When does the tail 1/r⁵ − 1/r¹⁰ outside a hard core first bind in two dimensions, |m| = 1? Pointwise and averaged bounds

Take H = −∇² − g v(r) (ħ = 1, mass ½) in the continuum in two dimensions, with v(r) = 1/r⁵ − 1/r¹⁰ outside a hard core at r = 1, where the wavefunction vanishes. Bound states with |m| = 1 appear at g = g₁, g₂, …. Write the radial function at zero energy as f/r, and bound g₁ by iterating from f₀ = 1 − 1/r. Compare the start 1 − 1/r⁴, and the case of |m| = 2.

Bounds are rounded outwards (lower ones down, upper ones up), and Temple's parameter ρ is rounded down. Errors and gaps come from the printed numbers.

Let h = Gf be the bounded solution of −h″ + h′/r = v f with h(1) = 0. G has a positive kernel and eigenvalues 1/gⱼ, so g₁ lies between the extremes of f/Gf for any positive f (Collatz–Wielandt). Put fₙ₊₁ = Gfₙ.

v f₀ = 1/r⁵ − 1/r⁶ − 1/r¹⁰ + 1/r¹¹
f₁ = 179/7920 − 1/(15r³) + 1/(24r⁴) + 1/(80r⁸) − 1/(99r⁹)
f₀/f₁ has an interior minimum just above 29.1 at r ≈ 1.7, and has its maximum 1/(179/7920) = 7920/179 ≈ 44.246 at r = ∞. Then f₂ and f₃ are found in the same way, but not written out.

G is symmetric, so aᵢ₊ⱼ = ∫₁^∞ v fᵢ fⱼ dr/r depends only on i + j, and each aₖ/aₖ₊₁ is a Rayleigh quotient above g₁.
a₀ = 1/5 − 1/3 + 1/7 − 1/10 + 2/11 − 1/12 = 37/4620 ≈ 0.008008658
a₁ = 297617/1129728600 ≈ 0.0002634411, a₀/a₁ = 9047610/297617 ≈ 30.40018
a₂ ≈ 8.686390×10⁻⁶, a₁/a₂ ≈ 30.32804
a₃ ≈ 2.864855×10⁻⁷, a₂/a₃ ≈ 30.32052
a₄ ≈ 9.448827×10⁻⁹, a₃/a₄ ≈ 30.31969

Temple's inequality needs a number ρ ≤ g₂. Here Tr G = ∫₁^∞ r v (1 − 1/r²) dr/2 = 13/240 ≈ 0.054167, so g₁ ≤ a₁/a₂ ≤ 30.33 gives g₂ ≥ 1/(13/240 − 1/30.33) ≥ 47.1. With ρ = 47.1, g₁ ≥ (ρaₖ₊₁ − aₖ)/(ρaₖ₊₂ − aₖ₊₁) if the numerator is positive, and k = 0 gives about 0.00439942/0.000145688. The row for fₙ gives the extremes of fₙ₋₁/fₙ, and then Temple's lower and Rayleigh's upper bound from the unrounded moments up to a₂ₙ, each pair with its relative gap.

iterate | least ratio | greatest | gap/g₁ | Temple | Rayleigh | gap/g₁
f₁ | 29.1 | 44.3 | 50% | 30.19 | 30.3281 | 0.46%
f₂ | 30.17 | 30.96 | 2.6% | 30.3182 | 30.31970 | 0.0049%
f₃ | 30.302 | 30.375 | 0.24% | 30.319573 | 30.3195928 | 0.000065%

A validated node count gives 30.31959127 < g₁ < 30.31959128, and g₂ ≈ 121.7. Measured from the middle of that interval, the last step divided the least ratio's error by 8.5 and Rayleigh's by 71. Knowing g₂ ≥ 121 would raise Temple's bound at f₂ to 30.31942, and cut its error from 0.0046% to 0.00056%.

Starting instead from f₀ = 1 − 1/r⁴:
v f₀ = 1/r⁵ − 1/r⁹ − 1/r¹⁰ + 1/r¹⁴
f₁ = 223/5040 − 1/(15r³) + 1/(63r⁷) + 1/(80r⁸) − 1/(168r¹²)
f₀/f₁ has its minimum 1/(223/5040) = 5040/223 ≈ 22.601 at r = ∞, and has its maximum, from the slopes, 4/(19/315) = 1260/19 ≈ 66.316 at r = 1. Indeed f₀ − (5040/223)f₁ = z³(1 − z)(336 + 113z + 113z² + 113z³ + 33z⁴ − 30z⁵ − 30z⁶ − 30z⁷ − 30z⁸)/223 ≥ 0, with z = 1/r. Then f₂ is found in the same way, but not written out.
a₀ = 1/5 − 2/9 − 1/10 + 1/13 + 1/7 − 1/18 = 172/4095 ≈ 0.04200244
a₁ = 730771/551350800 ≈ 0.001325419, a₀/a₁ = 23158080/730771 ≈ 31.68993
a₂ ≈ 0.00004327985, a₁/a₂ ≈ 30.62440
So a₁/a₂ gives g₁ ≤ 30.63, an error of 1.0% instead of 0.028%, and f₁/f₂ lies between 28.0 and 33.6, a gap of 18% instead of 2.6%.

For |m| = 2, the radial function is f/r², −h″ + 3h′/r = v f with h(1) = 0, and aᵢ₊ⱼ = ∫₁^∞ v fᵢ fⱼ dr/r³. From f₀ = 1 − 1/r:
v f₀ = 1/r⁵ − 1/r⁶ − 1/r¹⁰ + 1/r¹¹
f₁ = 95/6552 − 1/(21r³) + 1/(32r⁴) + 1/(96r⁸) − 1/(117r⁹)
f₀/f₁ has an interior minimum just above 47.4 at r ≈ 1.9, and has its maximum, from the slopes, 1/(25/2184) = 2184/25 = 87.36 at r = 1. Then f₂ is found in the same way, but not written out.
a₀ = 1/7 − 1/4 + 1/9 − 1/12 + 2/13 − 1/14 = 5/1638 ≈ 0.003052503
a₁ = 526403/8919630720 ≈ 0.00005901623, a₀/a₁ = 27227200/526403 ≈ 51.72311
a₂ ≈ 1.1509464×10⁻⁶, a₁/a₂ ≈ 51.27626
a₃ ≈ 2.2489322×10⁻⁸, a₂/a₃ ≈ 51.17746
a₄ ≈ 4.3965958×10⁻¹⁰, a₃/a₄ ≈ 51.15167
Tr G² = 1801/4139520 ≈ 0.00043507 and g₁ ≤ a₁/a₂ ≤ 51.28 allow ρ = 135. Temple's quotient at f₂ is about (1.88511×10⁻⁶)/(3.68647×10⁻⁸), so the moments give 51.1359 ≤ g₁ ≤ 51.152, while f₁/f₂ lies between 49.8 and 54.6. These gaps are 0.031% and 9.4% of the node count's g₁ ≈ 51.14.